Bosons at fillings 1/2, 1 and 4 of the lowest Landau level, with V₀ = 1 and V₂ = 1

Spinless bosons on the infinite plane are confined to the lowest Landau level, with ν particles per flux quantum. A pair with relative angular momentum m costs Vₘ, with V₀ = 1 and V₂ = 1, and all others zero. We bound e, the least energy per particle, in this projected model.

Bounds are rounded outwards: lower ones down, and upper ones (the trial states' energies) up. Gaps and percentages come from the printed numbers.

The guiding centres Rⱼ have a structure factor s = ⟨|Σⱼ exp(ik·Rⱼ)|²⟩/N ≥ 0, averaged over angles and without the mean density's peak. Write x = k² and [f] = ∫s f exp(−x/2) dx. A particle has on average aₘ = 2ν − 2(−1)ᵐ + [Lₘ] ≥ 0 partners of relative angular momentum m, with Laguerre's Lₘ(x). The statistics make aₘ = 0 for odd m. With U = L₀ + L₂ = 2 − 2x + (1/2)x², e = ½ΣVₘaₘ = 2ν − 2 + [U]/2. Since s ≥ 0, any W ≤ U has [W] ≤ [U]. A certificate is a W whose moment the constraints bound from below. Interval arithmetic proves each inequality for all x > 0.

ν = 1/2.
W = −0.462L₁ + 0.707L₂ − 0.084L₃ + 0.012L₅ = 0.173 − 0.76x + 0.575x²/2 − 0.036x³/6 + 0.06x⁴/24 − 0.012x⁵/120 ≤ U

x | 0.5 | 1 | 2 | 3.1 | 4 | 7 | 10 | 14.3
U | 1.125 | 0.500 | 0 | 0.605 | 2.000 | 12.50 | 32.00 | 75.65
W | −0.136 | −0.303 | −0.208 | 0.603 | 1.887 | 11.20 | 30.32 | 75.29

So [W] = 2.482 − 0.346ν + 0.707a₂, and e ≥ −1 + 1.1545 = 0.1545.

ν = 1.
W = −0.44L₁ + 0.61L₂ − 0.12L₃ + 0.02L₅ = 0.07 − 0.52x + 0.45x²/2 − 0.08x³/6 + 0.1x⁴/24 − 0.02x⁵/120 ≤ U

x | 0.5 | 1 | 2 | 2.7 | 4 | 7 | 10 | 14.8
U | 1.125 | 0.500 | 0 | 0.245 | 2.000 | 12.50 | 32.00 | 81.92
W | −0.135 | −0.234 | −0.115 | 0.241 | 1.633 | 10.08 | 29.04 | 80.00

So [W] = 2.3 − 0.14ν + 0.61a₂, and e ≥ 1.08.

ν = 4.
W = −0.3L₁ + 0.4L₂ = 0.1 − 0.5x + 0.4x²/2 ≤ U

x | 0.5 | 1 | 2.5 | 4 | 7 | 10 | 15
U | 1.125 | 0.500 | 0.125 | 2.000 | 12.50 | 32.00 | 84.50
W | −0.100 | −0.200 | 0.100 | 1.300 | 6.400 | 15.10 | 37.60

So [W] = 1.4 − 0.2ν + 0.4a₂, and e ≥ 6 + 0.3 = 6.3.

From above, a condensate with one vortex in each cell of area 2π has e = νΣU(G²) exp(−G²/2), over all reciprocal vectors. The triangular lattice's first shells, of six each, have G² = 4π/√3 times 1, 3 and 4, where U = 13.81, 195.3 and 365.1. The table sums all shells, unrounded, and its rectangular lattice is the best of 93 shapes tried. Laughlin's 1/p state has aₘ = 0 for m < p, so its energy is at most the largest that the constraints then allow.

State | ν = 1/2 | ν = 1 | ν = 4
triangular vortex lattice | 2.12 | 4.23 | 16.91
square vortex lattice | 2.01 | 4.01 | 16.03
rectangular vortex lattice, sides 1 : √6.75 | 1.32 | 2.64 | 10.55
Laughlin fluid | 2.73 (1/2) | – | –
domains of Laughlin's 1/2 and a vortex lattice | – | 3.20 (lattice at ν = 5/4) | –

Optimized lower bounds follow, first from the pair constraints up to a given m, and last with one group of them left out.

Constraints | ν = 1/2 | ν = 1 | ν = 4 | Time
m ≤ 2 | 0 | 0.82 | 6.38 | 0.02 s
m ≤ 3 | 0 | 0.82 | 6.38 | 0.02 s
m ≤ 5 | 0.15 | 1.10 | 7.23 | 0.02 s
m ≤ 7 | 0.17 | 1.10 | 7.23 | 0.03 s
m ≤ 11 | 0.17 | 1.13 | 7.31 | 0.04 s
m ≤ 15 | 0.17 | 1.14 | 7.31 | 0.05 s
m ≤ 19 | 0.17 | 1.14 | 7.32 | 0.07 s
m ≤ 19 without the statistics' zeros | 0 | 0 | 5.99 | –
m ≤ 19 without aₘ ≥ 0 | −0.86 | 0.18 | 6.47 | –

With gaps relative to the best trial energy:
At ν = 1/2, 0.17 ≤ e ≤ 1.32 (87%).
At ν = 1, 1.14 ≤ e ≤ 2.64 (57%).
At ν = 4, 7.32 ≤ e ≤ 10.55 (31%).

The first amplitudes at the relaxations' optima are uncertified, and 0 means under 0.0005.

m | 0 | 2 | 4 | 6
ν = 1/2: aₘ with pair constraints | 0.36 | 0 | 6.99 | 0
in the best trial state | 1.61 | 1.02 | 2.86 | 3.44
ν = 1: aₘ with pair constraints | 2.29 | 0 | 9.99 | 4.76
in the best trial state | 3.23 | 2.04 | 5.72 | 6.88
ν = 4: aₘ with pair constraints | 14.64 | 0 | 25.39 | 26.85
in the best trial state | 12.91 | 8.17 | 22.88 | 27.52